Bounds on the barrier to linearity of triplet BH₂⁻

BH₂⁻ lies in the yz plane, with z pointing from B along the bisector of its two equal bonds. The geometries, and the symmetries whose lowest states are wanted, are (each labelled in its own group):
∠HBH | B–H | state | configuration
127° | 1.23 Å | ³B₁ in C₂v | 2a₁² 1b₂² 3a₁¹ 1b₁¹
160° | 1.21 Å | ³B₁ in C₂v | 2a₁² 1b₂² 3a₁¹ 1b₁¹
180° | 1.20 Å | ³B₂g in D₂h | 2ag² 1b₂u² 1b₁u¹ 1b₃u¹

At each geometry Ĥ is the Coulomb Hamiltonian of 6 electrons (2 more are frozen) in 6 orbitals: the highest occupied orbitals of restricted Hartree–Fock in aug-cc-pVDZ, and the virtual combinations that complete the STO-3G space by largest overlap. Its rounded integrals define a finite-basis problem, not the continuum one. Bound the energy differences, in mEh, from k Lanczos steps on each Hartree–Fock (HF) determinant. Bounds are rounded outwards. Widths are taken from the printed bounds; other table entries, intermediate steps and diagnostics use unrounded values.

As exceptions, Ritz differences, bounds on differences and percentages based on them come from bounds that are already rounded. The percentage after “at least” is rounded down.

Count each spectrum from its own HF energy (−25.736 Eh at 127°), so that the first Lanczos element is a₁ = 0. Later diagonal elements are a_k, and off-diagonal ones b_k. β is the second level rounded down, proved by an untimed Cholesky factorization of the whole matrix with its lowest state lifted. Percentages are the largest uncertified weights of excitations.
∠HBH | HF energy | states | second level | β | largest part of b₁² | b₁ | a₂ | b₂
127° | 0 | 51 | 92% 2a₁ → 3a₁ | 370 | 31% 2a₁ 1b₂ → 4a₁ 2b₂ | 202.54 | 1527.62 | 341.96
160° | 12.7735 | 51 | 56% 3a₁ → 4a₁ | 341 | 36% 2a₁ 1b₂ → 4a₁ 2b₂ | 210.07 | 1532.34 | 431.88
180° | 18.94002 | 27 | 84% 2ag → 3ag | 610 | 39% 2ag 1b₂u → 3ag 2b₂u | 214.40 | 1534.96 | 473.94

The lowest Ritz value U is an upper bound, and Temple's U − σ²/(β − U) a lower one. Lehmann's, the best from the same moments, is the lowest level after adding the diagonal element that makes β an eigenvalue. Take k = 2. At 127°, U = 1527.62/2 − √(1527.62²/4 + 202.54²) ≈ −26.40, with the residual σ = 341.96×26.40/√(202.54² + 26.40²) = 44.20, so Temple gives −26.40 − 44.20²/396.40 ≈ −31.4. Lehmann's extra element is 370 + 341.96²/(1527.62 − 370 + 202.54²/370) = 462.2, which gives −31.1. At 180°, U = 1534.96/2 − √(1534.96²/4 + 214.40²) ≈ −29.38, with the residual σ = 473.94×29.38/√(214.40² + 29.38²) = 64.34, so Temple gives −29.38 − 64.34²/639.38 ≈ −35.9. Lehmann's extra element is 610 + 473.94²/(1534.96 − 610 + 214.40²/610) = 834.5, which gives −35.1.

To enclose the difference between 180° and 127° (uncertified, 13.89), start from that of the HF energies, add a bound on the first one's correlation energy, and subtract the opposite bound on the second's. The correlation energies shown use Lehmann's bound:
k | ms | correlation, 127° | correlation, 180° | Ritz difference (no bound) | Temple | Lehmann | width/difference
1 | 0.3 | [−110.9, 0] | [−75.4, 0] | 18.9 | [−56.5, 129.9] | [−56.5, 129.9] | 13
2 | 0.5 | [−31.1, −26.3] | [−35.1, −29.3] | 15.9 | [9.3, 21.1] | [10.1, 20.8] | 0.77
3 | 0.7 | [−28.31, −27.42] | [−33.2, −31.9] | 14.46 | [12.46, 15.65] | [13.16, 15.36] | 0.16
4 | 0.9 | [−27.89, −27.71] | [−32.89, −32.65] | 14.00 | [13.56, 14.25] | [13.76, 14.19] | 0.031
6 | 1 | [−27.794, −27.787] | [−32.845, −32.842] | 13.89 | [13.882, 13.895] | [13.882, 13.893] | 0.00079

Against the uncertified −27.790 and −32.844, the printed upper bounds at k = 4 are off by 0.08 and 0.194, which cancel to 0.114 in their difference. In the enclosure they add, along with Lehmann's 0.1 and 0.046, to 0.42 before its own rounding. The first row to prove that 180° lies above 127° is k = 2. Correlation within this space lowers the difference by at least 26%.

∠HBH | largest weights (uncertified) | correlation, k = 6 | above 127° | kJ/mol | CCSD(T), kJ/mol
127° | 98% ROHF | [−27.794, −27.787] | 0 | 0 | 0
160° | 98% ROHF | [−30.955, −30.939] | [9.605, 9.629] | [25.21, 25.29] | 19.7
180° | 97% ROHF | [−32.845, −32.842] | [13.882, 13.893] | [36.44, 36.48] | 29.3

No other symmetry of the same spin in this space falls below these bounds. So in this model any path from 127° through the 180° geometry climbs at least 36.44 kJ/mol; other paths are not bounded. The last column, uncertified, correlates the valence electrons in all of aug-cc-pVDZ. It puts 180° 20% below the middle of its interval, an effect of the small space that the bounds do not cover.